Bounds along a uniform stretch of two electrons on charges 2 and 1/2

Two electrons move in the continuum around fixed point charges: X(1) and X(2) are a distance R apart. In atomic units Ĥ = h₁ + h₂ + 1/r₁₂ + 1/R, with h = −∇²/2 − 2/r_X(1) − (1/2)/r_X(2), and the last term of Ĥ is the Coulomb energy among the centres. The point group is C∞v, of whose rotations about the z axis only multiples of 45° are used to sort the states. Enclose the lowest singlet and triplet at R = 0.8, 1.5 and 3, and the two-electron levels between those sizes.

Bounds are rounded outwards (lower ones down, upper ones up), with a²L rounded down and the tangents' coefficients up. Gaps come from the printed numbers.

Certified lower bounds on the lowest few levels of h are:

R | 1σ | 2σ | 1π | 3σ
0.8 | −2.5874 | −0.8348 | −0.7553 | −0.7071
1.5 | −2.3377 | −0.8693 | −0.7157 | −0.6605
3 | −2.1676 | −0.7736 | −0.6461 | −0.6087

The electrons' repulsion is positive, so filling those levels gives a lower bound, called bare. Bazley's bound restores part of the repulsion, by the Cauchy–Schwarz inequality 1/r₁₂ ≥ (Q r₁₂ Q)⁻¹ on a set Q of orbital pairs. Correlated Gaussians give the upper bound. If that lies below Bazley's bound ρ on the next level of the same symmetry (or a later one, if several are treated together), their residual, weighted by the inverse kinetic energy, gives a third lower bound (Temple and Lehmann). The lowest singlet has no node and so is totally symmetric, while for other spins the lower bounds are taken over every symmetry and Gaussians are tried in the likeliest. The leading configurations' weights are uncertified. These first tables omit the Coulomb energy among the centres, and give in brackets the gap to the upper bound as a share of the trial function's mean electron repulsion W.

R | lowest singlet found | W | bare | Bazley | ρ | best enclosure
0.8 | ¹Σ⁺ (1σ)² 94% | 1.038 | −5.1748 | −4.0509 (4.6%) | −2.892 | [−4.00309099, −4.00308139] (0.00092%)
1.5 | ¹Σ⁺ (1σ)² 93% | 0.958 | −4.6754 | −3.6186 (4.7%) | −2.68 | [−3.5734201, −3.5734087] (0.0012%)
3 | ¹Σ⁺ (1σ)² 92% | 0.943 | −4.3352 | −3.2861 (4.9%) | −2.54 | [−3.23965594, −3.23964858] (0.00078%)

R | lowest triplet found | W | bare | Bazley | ρ | best enclosure
0.8 | ³Σ⁺ 1σ 2σ 61%, 1σ 3σ 26% | 0.386 | −3.4222 | −2.9416 (0.63%) | −2.903 | [−2.939520, −2.939150] (0.096%)
1.5 | ³Σ⁺ 1σ 2σ 87%, 1σ 4σ 6% | 0.408 | −3.2070 | −2.7431 (0.75%) | −2.627 | [−2.740150, −2.740026] (0.030%)
3 | ³Σ⁺ 1σ 2σ 89%, 1σ 4σ 4% | 0.330 | −2.9412 | −2.5701 (0.52%) | −2.419 | [−2.5684399, −2.5683943] (0.014%)

R | triplet − singlet with Bazley's bounds | with the best
0.8 | [1.06148139, 1.111750] | [1.06356139, 1.06394099]
1.5 | [0.8303087, 0.878574] | [0.8332587, 0.8333941]
3 | [0.66954858, 0.7177057] | [0.67120868, 0.67126164]

Scaling lengths by R turns R²Ĥ into a kinetic energy plus R times a fixed potential, so for the total energy R²E is concave. At each size a, adding the centres' unrounded energy gives totals L ≤ E ≤ U. Chords of a²L bound R²E from below, and the trial function, of kinetic energy T, gives the tangent a²T + a(U − T)R from above. U is raised by 0.0001, which covers the rounding of T for R ≥ a/2.

a | singlet [L, U] | T | a²L | tangent | halfway to the next size
0.8 | [−2.7531, −2.7529] | 3.3022 | −1.7620 | 2.1135 − 4.8440R | E(1.15) ∈ [−3.14, −2.61]
1.5 | [−2.9068, −2.9066] | 2.9545 | −6.5403 | 6.6477 − 8.7916R | E(2.25) ∈ [−3.23, −2.59]
3 | [−2.9064, −2.9062] | 2.8969 | −26.1576 | 26.0721 − 17.4093R | —

a | triplet [L, U] | T | a²L | tangent | halfway to the next size
0.8 | [−1.6896, −1.6890] | 2.5613 | −1.0814 | 1.6393 − 3.4002R | E(1.15) ∈ [−2.18, −1.71]
1.5 | [−2.0735, −2.0732] | 2.4817 | −4.6654 | 5.5839 − 6.8323R | E(2.25) ∈ [−2.45, −1.95]
3 | [−2.2352, −2.2349] | 2.3116 | −20.1168 | 20.8044 − 13.6395R | —